Casimir inequalities for a spin-(3/2, ½, 1, ½) Heisenberg strip with four sites, one pentagon and one hexagon per cell

Each cell n ∈ ℤ has spins aₙ, bₙ, cₙ and dₙ of lengths 3/2, ½, 1 and ½ (ħ = 1), and

H = Σₙ [4 (aₙ·bₙ + aₙ·dₙ + bₙ·bₙ₊₁ + cₙ·aₙ₊₁ + dₙ·cₙ₊₁) + 3 cₙ·cₙ₊₁].

Bound the ground-state energy per cell, e, in exact rationals by adding angular momenta.

Bounds and percentage ranges are rounded outwards (lower ends down, upper ends up), but a fraction's decimal after ≈ is rounded to the nearest. The gap and percentages come from the printed bounds.

Averaged over n, let x = ⟨aₙ·bₙ⟩, y = ⟨aₙ·dₙ⟩, z = ⟨bₙ·bₙ₊₁⟩, u = ⟨cₙ·aₙ₊₁⟩, v = ⟨cₙ·cₙ₊₁⟩ and w = ⟨dₙ·cₙ₊₁⟩, so that e = 4x + 4y + 4z + 4u + 3v + 4w. A block here is two groups of spins, with one coupling inside each and one between them. The pairs in a group of total length A add up to [A(A + 1) − Σs(s + 1)]/2, and groups of lengths A ≥ B have a scalar product in [−B(A + 1), AB]. A block's lowest level is a linear inequality on the means, and a linear program combines these.

Single bonds give x ≥ −5/4, y ≥ −5/4, z ≥ −3/4, u ≥ −5/2, v ≥ −2 and w ≥ −1, so e ≥ −5 − 5 − 3 − 10 − 6 − 4 = −33.

Blocks of three spins:
- b₂·(b₁ + a₂) ≥ −½×(2 + 1), so x + z ≥ −3/2 (the last optimum had −2).
- d₁·(a₁ + c₂) ≥ −½×(5/2 + 1), so y + w ≥ −7/4 (was −9/4).
- c₁·(a₂ + c₂) ≥ −1×(5/2 + 1), so u + v ≥ −7/2 (was −9/2).
- c₂·(d₁ + a₃) ≥ −1×(2 + 1), so u + w ≥ −3 (was −7/2).
Then e = 4(x + z) + y + 3(y + w) + 3(u + v) + (u + w) ≥ −6 − 5/4 − 21/4 − 21/2 − 3 = −26. An optimal point is x = −5/4, y = −5/4, z = −1/4, u = −5/2, v = −1, w = −1/2.

Blocks of four spins:
- a₂·(c₁ + b₂ + d₂) ≥ −3/2×(2 + 1), so x + y + u ≥ −9/2 (was −5).
- b₂·(b₁ + a₂ + b₃) ≥ −½×(5/2 + 1), so x + 2z ≥ −7/4.
- c₂·(c₁ + a₃ + c₃) ≥ −1×(7/2 + 1), so u + 2v ≥ −9/2.
- c₂·(c₁ + d₁ + a₃) ≥ −1×(3 + 1), so u + v + w ≥ −4.
Then e = (5/3)(x + y + u) + (2/3)(x + z) + (5/3)(x + 2z) + (7/3)(y + w) + (2/3)(u + 2v) + (5/3)(u + v + w) ≥ −15/2 − 1 − 35/12 − 49/12 − 3 − 20/3 = −151/6 ≈ −25.1667. An optimal point is x = −5/4, y = −13/12, z = −1/4, u = −13/6, v = −7/6, w = −2/3.

Blocks of five spins:
- c₂·(c₁ + d₁ + a₃ + c₃) ≥ −1×(4 + 1), so u + 2v + w ≥ −5 (was −31/6).
Then e = 2(x + y + u) + 2(x + 2z) + 2(y + w) + (u + v + w) + (u + 2v + w) ≥ −9 − 7/2 − 7/2 − 4 − 5 = −25. An optimal point is x = −5/4, y = −1, z = −1/4, u = −9/4, v = −1, w = −3/4. Such blocks of six gain nothing in x, y, z, u, v and w alone.

All two-group blocks of up to six among nine consecutive spins (ordered a₁, b₁, c₁, d₁, a₂, …), with 32 unknowns, give e ≥ −23.2530 from 32 inequalities, a separate certificate that is not printed.

From above, take products of blocks in which two groups at full length are coupled to their least total spin. The projection theorem gives the moments, and a bond between blocks has their product. Periods of 1 and 2 cells were searched.
- Single spins, repeated every two cells: point a₁, c₁, b₂, d₂ up and b₁, d₁, a₂, c₂ down. Then x = −3/4, y = −3/4, z = −1/4, u = −3/2, v = −1 and w = 1/2, so e ≤ −14.
- Pairs, repeated every two cells: couple a₁ with d₁ to total spin 1, pointing up, so that ⟨a₁·d₁⟩ = −5/4, ⟨aᶻ₁⟩ = 5/4 and ⟨dᶻ₁⟩ = −1/4; likewise a₂ with d₂, pointing down; point c₁, b₂ up and b₁, c₂ down. Then x = −5/8, y = −5/4, z = −1/4, u = −5/4, v = −1 and w = 1/4, so e ≤ −31/2 = −15.5.
- Up to five spins, repeated every two cells: couple c₁ + b₂ + d₂ (spin 2) with a₂ to total spin ½, pointing down, so that, for example, ⟨c₁·a₂⟩ = −9/4, ⟨a₂·b₂⟩ = −9/8, ⟨cᶻ₁⟩ = −1/2, ⟨bᶻ₂⟩ = −1/4 and ⟨aᶻ₂⟩ = 1/2; likewise c₂ + b₃ + d₃ with a₃, pointing up. Then x = −9/8, y = −9/8, z = −1/16, u = −9/4, v = −1/4 and w = 1/8, so e ≤ −37/2 = −18.5.

Numerically, locally translation-invariant density matrices on 9 spins certify e ≥ −22.181 (2 s for the best cluster tried), and a matrix-product state of bond dimension 32 certifies e ≤ −20.810 (3 s). The gap between the rational bounds −23.2530 (from all two-group blocks) and −37/2 is 4.75, about 23% of |e| ≈ 20.810. By the numerical bounds, the rational lower bound's own error is 22 to 52% of that gap.

The matrix-product state has x = −1.1032, y = −1.0163, z = −0.1682, u = −2.0576, v = −0.6043 and w = −0.4040 (uncertified). Its excess over −25, which includes its own error, is the sum of each inequality's slack times its multiplier:

inequality | slack | multiplier | product
x + y + u ≥ −9/2 | 0.3229 | 2 | 0.6458
x + 2z ≥ −7/4 | 0.3104 | 2 | 0.6208
y + w ≥ −7/4 | 0.3297 | 2 | 0.6594
u + v + w ≥ −4 | 0.9341 | 1 | 0.9341
u + 2v + w ≥ −5 | 1.3298 | 1 | 1.3298

These products, from the rounded means, add up to 4.1899.

With coupling J on the x, y, z, u and w bonds, e = Jx + Jy + Jz + Ju + 3v + Jw. Keep to coupled pairs. Other blocks then matter too:
- c₂·(c₁ + c₃) ≥ −1×(2 + 1), so v ≥ −3/2.

J | optimal x, y, z, u, v, w | e ≥
0 to 3/2 | −5/4, −5/4, −1/4, −3/2, −3/2, −1/2 | −9/2 − (19/4)J
3/2 to 3 | −5/4, −5/4, −1/4, −2, −5/4, −1/2 | −15/4 − (21/4)J
3 to 12 | −5/4, −1, −1/4, −9/4, −1, −3/4 | −3 − (11/2)J